A donor in a parabolic wire

The confinement has ω_x = 1 and ω_y = 2. In effective atomic units and without spin, H = ½p² + ½x² + 2y² − 1/r. Enclose E, the lowest level with even parity under x → −x, odd parity under y → −y and even parity under z → −z, in the 3D continuum.

Bounds, including intermediate ones, are rounded outwards (lower ones down, upper ones up). Gaps and percentages come from the printed numbers.

Expanded, H = H₀ − 1/r with H₀ = ½p² + ½x² + 2y². Its normal modes have Ω = 1 along x; Ω = 2 along y, with one quantum of 2 for the odd parity, and motion along z is free. So its spectrum in the sector starts at E₀ = 3.5.

Dropping the harmonic terms leaves the Coulomb level n = 2, so E ≥ −1/8. Giving 0.12p² to the attraction puts its level n = 2 at −0.125/0.24. Then H₀ − 0.12p² starts at 3.5·√0.76 ≥ 3.0512. Together, E ≥ 2.5303. From above, the trial function r e^(−λr) with nℓ, abs(m) = 2p, 1 has ⟨H⟩ = 0.5λ² − 0.5λ + 9.75/λ², and λ = 2.2 gives E ≤ 3.3345.

To prove E ≥ ε, show that H − ε has no negative eigenvalue. For a share t of the kinetic energy, write H − ε = [t(p² + λ²)/2 − 1/r] + W. The bracket is diagonal in the Sturmians, which are Coulomb functions with the common exponent λ and ⟨1/r⟩ = 1. Its entries are tλn − 1, with n = radial nodes + ℓ + 1, so only the first few are negative. If W ≥ 0, then W ≥ WP(PWP)⁻¹PW for any projector P (Aronszajn), and with P on a few Sturmians that leaves a finite matrix. For one function φ, with w = ⟨s, Wφ⟩ on each Sturmian s, the determinant changes sign, so that one negative eigenvalue is lifted, if ⟨φ, Wφ⟩ + Σw²/(tλn − 1) < 0. Sturmians left out of a table have w = 0.

Take t = 0.173, λ = 2.5 and ε = 2.62. Then H₀ − 0.0865p² starts at 3.5·√0.827 ≥ 3.1828. That is at least ε + tλ²/2 = 3.160625, so W ≥ 0. For the single Sturmian φ with nℓ, abs(m) = 2p, 1,
  Wφ = [4.135/r − 5.745 + ½x² + 2y²]φ.
The table has each operator's element between s and φ at λ = 1. By scaling, w is their sum with the weights −5.745/2.5 = −2.298, 0.5/2.5³ = 0.032 and 2/2.5³ = 0.128, plus 4.135 for s = φ.
s (nℓ, abs(m)) | overlap | x² | y² | w | tλn − 1 | w²/(tλn − 1)
2p, 1 | 2 | 3 | 9 | 0.7870 | −0.135 | −4.588
3p, 1 | −1 | −9/2 | −27/2 | 0.4260 | 0.2975 | 0.6100
4p, 1 | 0 | 9√10/10 | 27√10/10 | 1.184 | 0.73 | 1.920
4f, 3 | 0 | 6 | −6 | −0.5760 | 0.73 | 0.4545
4f, 1 | 0 | −2√15/5 | −6√15/5 | −0.6445 | 0.73 | 0.5690
5p, 1 | 0 | −3√5/10 | −9√5/10 | −0.2791 | 1.1625 | 0.06701
5f, 3 | 0 | −3√2/2 | 3√2/2 | 0.2036 | 1.1625 | 0.03566
5f, 1 | 0 | √30/10 | 3√30/10 | 0.2279 | 1.1625 | 0.04468
The last column and ⟨φ, Wφ⟩ = 0.7870 add up to −0.10 < 0. That lifts the bracket's only negative entry, so E ≥ 2.62.

Now P takes all Sturmians with n ≤ N. The upper bound is Rayleigh–Ritz's in the same shells, with its own λ, and both are checked in interval arithmetic.
N | functions | λ | t | lower | upper | gap/binding | seconds, given λ
2 | 1 | 2.5 | 0.173 | 2.63 | 3.34 | 0.97 | 0.02
3 | 2 | 3.5 | 0.106 | 2.66 | 3.12 | 0.63 | 0.01
4 | 5 | 2.8 | 0.14 | 2.696 | 2.88 | 0.25 | 0.01
6 | 14 | 2.8 | 0.133 | 2.731 | 2.793 | 0.085 | 0.02
8 | 30 | 4 | 0.076 | 2.756 | 2.7770 | 0.029 | 0.02
11 | 70 | 4 | 0.0749 | 2.7664 | 2.7705 | 0.0056 | 0.04
15 | 168 | 4 | 0.074 | 2.76853 | 2.76907 | 7.4e-4 | 0.08
21 | 440 | 4 | 0.074 | 2.768882 | 2.768909 | 3.7e-5 | 0.6
The binding energy obeys 0.731091 ≤ E₀ − E ≤ 0.731118, and relative gaps use its lower end. The earlier lower bounds fall short of the best upper one by 396% (free atom), 33% (shared kinetic energy) and 20% (one-function projection). For a host like InAs (mass 0.023, permittivity 15) the energy unit is 2.78 meV, so this level lies about 2.03 meV below E₀.

Keeping only the lowest angular momenta, at N = 15 and the same λ, with t searched afresh:
max ℓ | its weight in ψ at N = 21 (uncertified) | lower | upper
1 | 0.8441 | 2.66 | 3.04
3 | 0.1280 | 2.732 | 2.827
5 | 0.0221 | 2.756 | 2.785
7 | 0.0045 | 2.7641 | 2.7737
9 | 0.0010 | 2.7671 | 2.7705

The best Ritz function's moments (uncertified), with the first trial's in brackets, are ⟨1/r⟩ ≈ 0.890 (1.10), ⟨x²⟩ ≈ 0.415 (0.310), ⟨y²⟩ ≈ 0.700 (0.930) and ⟨z²⟩ ≈ 1.00 (0.310).

Other levels, bounded the same way:
sector | level | lower | upper | level − E ≥ | ≤
even in x, even in y, even in z | 1 | 0.35668 | 0.35669 | −2.41223 | −2.41219
even in x, even in y, odd in z | 1 | 1.1815 | 1.1858 | −1.5875 | −1.5830
odd in x, even in y, even in z | 1 | 1.86218 | 1.86224 | −0.90673 | −0.90664

The sector's lowest level of H + gy² is concave in g, and its slope is the mean ⟨y²⟩. So the chords between lower bounds at ±g and E ≤ 2.768909 enclose that mean.
g | lower at g | lower at −g | mean ≥ | ≤
0.1 | 2.838048 | 2.698072 | 0.691 | 0.709
0.01 | 2.775870 | 2.761877 | 0.6961 | 0.7032
0.002 | 2.770281 | 2.767482 | 0.686 | 0.714